The saturation field of the spin-½ Heisenberg ladder with unequal legs, and with ring exchange

Each cell n ∈ ℤ has spins aₙ and bₙ of length ½ (ħ = 1), and

H = H₀ − h Sᶻ_total, with H₀ = Σₙ [aₙ·aₙ₊₁ + 1.5 bₙ·bₙ₊₁ + 0.5 aₙ·bₙ − 0.5 R(aₙ, bₙ, bₙ₊₁, aₙ₊₁)],

where R is the cyclic permutation of four spins plus its inverse. Bracket h_sat, the least h at which the polarized state is a ground state.

Bounds, and their ratios to the one-magnon threshold h₁, are rounded outwards (lower ones down, upper ones up), but values after ≈ are rounded to the nearest. Those ratios and the excesses come from the printed numbers.

The polarized state has ⟨H₀⟩ = 1/4 + 1.5 × 1/4 + 0.5 × 1/4 − 0.5 × 2 = −0.25 per cell. A magnon (one spin lowered by a step) of momentum k costs an eigenvalue of h + T, where the Hermitian matrix T has

T_aa = 0.75, T_bb = 0.25 + 0.5 cos k, T_ab = −0.75.

With u = cos k, det(h + T) = h² + 0.5uh + h + 0.375u − 0.375. This is h(h + 1.5) at k = 0 and h² + 0.5h − 0.75 at k = π. Over all k, the largest root in h occurs at k = π. Below it a magnon lowers the energy, so h_sat ≥ h₁ = (−1 + √13)/4 ≈ 0.65139.

N magnons that change H₀ by E prove h_sat ≥ −E/N. On Bloch sums of the magnon pairs a₁b₁, a₁b₂, b₁a₂ and b₁b₂ with momentum 0, H₀ changes by [[−0.5, 1.25, 1.25, −1], [1.25, 0, −1, −0.25], [1.25, −1, 0, −0.25], [−1, −0.25, −0.25, 1]], with lowest level at most −2.5810, so h_sat ≥ 1.2905, above h₁. Each row below limits the span from the first magnon to the last, in sites ordered a₁, b₁, a₂, …, which cramps the larger N.

N | greatest span | states | momentum | mean span | h_sat ≥ | above h₁?
2 | 48 | 96 | 0 | 1.5 | 1.3177 | yes
3 | 24 | 552 | π | 10.2 | 1.0908 | yes
4 | 16 | 1120 | 0 | 8.5 | 1.3044 | yes
5 | 12 | 990 | π | 8.4 | 1.1693 | yes
6 | 12 | 1584 | 0 | 9.9 | 1.2397 | yes

The two magnons favour a₁b₁ (48%), a₁b₂ (25%) and b₁a₂ (25%), with the rest spread over other configurations. A matrix-product state of bond dimension 16 has ⟨H₀⟩ ≤ −1.68790 and ⟨Sᶻ⟩ ≥ 0.00001 per cell, which gives h_sat ≥ (−0.25 + 1.68790)/(1 − 0.00001) ≥ 1.4379.

From above, H is the sum of the translates of

K = a₁·a₂ + (3/2) b₁·b₂ + (1/4) (a₁·b₁ + a₂·b₂) − (1/2) R(a₁, b₁, b₂, a₂) − h[(1/2) (aᶻ₁ + aᶻ₂ + bᶻ₁ + bᶻ₂)],

whose polarized state lies below all its states with 1, 2, 3 and 4 magnons beyond h ≈ 0.651, 2.453, 0.217 and 0.000, so h_sat ≤ 2.453. Longer runs of sites, and added terms that cancel between translates, give these upper bounds:

best cluster tried of each length | equal shares | best terms added | excess over 1.4379 | time
a₁…b₂ | 2.453 | 2.453 | 71% | 0.05 s
b₁…b₃ | 2.438 | 1.800 | 25% | 0.07 s
a₁…b₃ | 1.892 | 1.523 | 5.9% | 0.1 s
a₁…a₄ | 1.881 | 1.518 | 5.6% | 0.2 s
a₁…b₄ | 1.711 | 1.518 | 5.6% | 0.4 s
b₁…b₅ | 1.780 | 1.456 | 1.3% | 3 s

So 1.4379 ≤ h_sat ≤ 1.456, which is 2.2 to 2.3 times h₁. The lower bound comes from the matrix-product state, and the upper from the row b₁…b₅, by separate certificates that are not printed.